Error bounds on the C–N midpoint density in CN⁻

CN⁻ has a bond of 1.17 Å, with z pointing from C to N. Ĥ is the Coulomb Hamiltonian of 10 electrons (4 more are frozen) in 8 orbitals: 3σ² 4σ² 1π⁴ 5σ² of Hartree–Fock (RHF) in aug-cc-pVDZ, and the 3 virtual combinations closest to the STO-3G space. Its rounded integrals define a finite-basis problem, not the continuum one. Energies are in mEh, with totals counted from E(RHF) = −92.324 Eh. The Fock levels are 3σ −933 (59% on N), 4σ −341 (75% on N), 1π −195 (60% on N), 5σ −192 (78% on C), 2π 607 (60% on C) and 6σ 1384 (56% on C). Percentages are uncertified weights of orbitals on atoms and, below, of vectors in excitations i → a of the RHF determinant (only the largest are listed).

ψ is the lowest of 328 ¹A₁ states (in C₂v), and A is the C–N midpoint density, the density of all electrons halfway between those nuclei (in a₀⁻³). Operators are projected on these states. Enclose ⟨A⟩ in ψ from the means E, a and standard deviations σ, Δ of Ĥ, A in trial states φ: configuration interaction truncated by excitation rank. A sharp floor under the second level may be used. Bounds are rounded outwards. Widths are taken from the printed bounds; other table entries, intermediate steps and diagnostics use unrounded values.

As an exception, ratios quoted in the text come from the printed numbers. Bounds on sin θ are rounded up, and the worst-case cos θ down.

The one-electron matrix of A has the rounded eigenvalues 0 (×7), 0.2629, and the frozen electrons add 0.0009. Filling the unrounded ones from either end with 5 pairs gives A₋ = 0 ≤ A ≤ A₊ = 0.527. Shell by shell, RHF gives 0.0009 (frozen electrons) + 2×0.1711 (3σ) + 2×0.0265 (4σ) + 2×0.0651 (5σ) ≈ 0.526. The determinant's Δ² = 2×0.00608² (3σ → 6σ) + 2×0.00375² (5σ → 6σ) + 2×0.00239² (4σ → 6σ) ≈ 0.0107², and its σ² = 473² is 38% 1π² → 2π², 22% 3σ 1π → 2π 6σ and 16% 1π 5σ → 2π 6σ. The second ¹A₁ level (96% 1π → 2π), rounded down, is β = 304. A verified Cholesky factorization of Ĥ − β plus a rank-one term proves that only ψ lies below it (this step needs the whole matrix, and is not timed below).

Write ψ = φ cos θ + χ sin θ, with χ ⊥ φ. Any admixture of levels above β adds to the spread of φ's energy, so (Temple, Eckart) tan θ ≤ σ/(β − E), which for CISD is 154.1/(304 + 103.2): at worst, sin θ = 0.3540 and cos θ = 0.9352. If B ⪰ 0 has mean b in φ, Cauchy–Schwarz gives ⟨B⟩ ≥ ⟨ψ|B|φ⟩²/b ≥ (b cos θ − Δ sin θ)²/b for a positive bracket (Weinhold). Here a = 0.5229 and Δ = 0.03547. For B = A the bracket is 0.5229×0.9352 − 0.03547×0.3540 = 0.4765, so ⟨A⟩ ≥ 0.4765²/0.5229 ≈ 0.434. For B = 0.527 − A the bracket is 0.0041×0.9352 − 0.03547×0.3540 = −0.0087, which adds nothing to A₊.

The same steps for each trial state, with the milliseconds taken to find it, give:
φ | dimension | ms | E | σ | a | Δ | sin θ ≤ | lower | upper
RHF | 1 | <0.1 | 0.0 | 473 | 0.5263 | 0.0107 | 0.842 | 0.144 | A₊
CISD | 44 | 0.3 | −103.2 | 154 | 0.5229 | 0.0355 | 0.354 | 0.434 | A₊
CISDT | 127 | 0.7 | −104.9 | 135 | 0.5228 | 0.0358 | 0.314 | 0.450 | A₊
CISDTQ | 251 | 3 | −110.0 | 31.9 | 0.5222 | 0.0382 | 0.0769 | 0.513 | A₊
CISDTQ5 | 309 | 6 | −110.2 | 14.6 | 0.5222 | 0.0384 | 0.0352 | 0.5188 | 0.5246

The RHF value, 0.52634, is first excluded by CISDTQ5, and that proves that correlation in this space lowers ⟨A⟩ by 0.0017 to 0.0076 a₀⁻³. The width at CISDTQ5 is 140% of 0.00415, the distance from RHF's 0.52634 to the uncertified true 0.52219.

Diagonalization (uncertified) gives E₀ = −110.25 and ⟨A⟩ = 0.52219, and locates the slack. For some of the trial states, the table compares the bound on sin θ that an exact E₀ would allow with the true value, and then shows what the error χ is made of and how much it changes ⟨A⟩:
φ | E − E₀ | Eckart's √((E − E₀)/(β − E₀)) | true sin θ | χ | unsigned cosine of χ and (A − a)φ | linear term, sin 2θ ⟨χ, Aφ⟩ | ⟨A⟩ − a
CISD | 7.0 | 0.14 | 0.051 | 64% quadruples | 0.082 | −0.00030 | −0.00067
CISDT | 5.4 | 0.12 | 0.044 | 87% quadruples | 0.079 | −0.00025 | −0.00059
CISDTQ | 0.22 | 0.024 | 0.0073 | 77% 5-fold excitations | 0.060 | −3.4×10⁻⁵ | −5.0×10⁻⁵
CISDTQ5 | 0.043 | 0.011 | 0.0030 | 97% 6-fold excitations | 0.028 | −6.5×10⁻⁶ | −1.1×10⁻⁵

At CISDT, the bound on sin θ is 7.1 times the truth: it allows for an error only 414 above E₀, while the root-mean-square excitation is 3070. For CISDT, (A − a)φ is 88% doubles and χ mainly quadruples, and taking the two as parallel overstates the linear term 13-fold.

With CISDTQ5's sin θ ≤ 0.0352, other observables are bounded too:
observable | range | RHF | a | Δ | lower | upper
spatial extent, Σr² over the 10 active electrons, about the centre of nuclear charge (in a₀²) | [30.6, 53.2] | 47.39 | 47.27 | 1.86 | 47.11 | 47.41
dipole moment μ_z, Σqz over all charges q, about the centre of nuclear charge (in D) | [−17.9, 25] | 0.41 | 0.66 | 4.69 | 0.31 | 1.03

Varying C–N, with new orbitals, CISDTQ5 gives:
C–N | β − E | σ | sin θ ≤ | range | a | Δ | lower | upper
1.00 Å | 549 | 9.65 | 0.0176 | [0.005, 0.762] | 0.7580 | 0.0398 | 0.7564 | 0.7594
1.17 Å | 414 | 14.6 | 0.0352 | [0, 0.527] | 0.5222 | 0.0384 | 0.5188 | 0.5246
1.40 Å | 289 | 21.1 | 0.0730 | [0, 0.327] | 0.321 | 0.0353 | 0.313 | 0.325
1.60 Å | 216 | 25.1 | 0.116 | [0, 0.22] | 0.212 | 0.0307 | 0.202 | 0.218
1.90 Å | 144 | 25.4 | 0.175 | [0, 0.121] | 0.113 | 0.0226 | 0.101 | 0.119

So ⟨A⟩ falls at each step from 1.00 Å to 1.90 Å.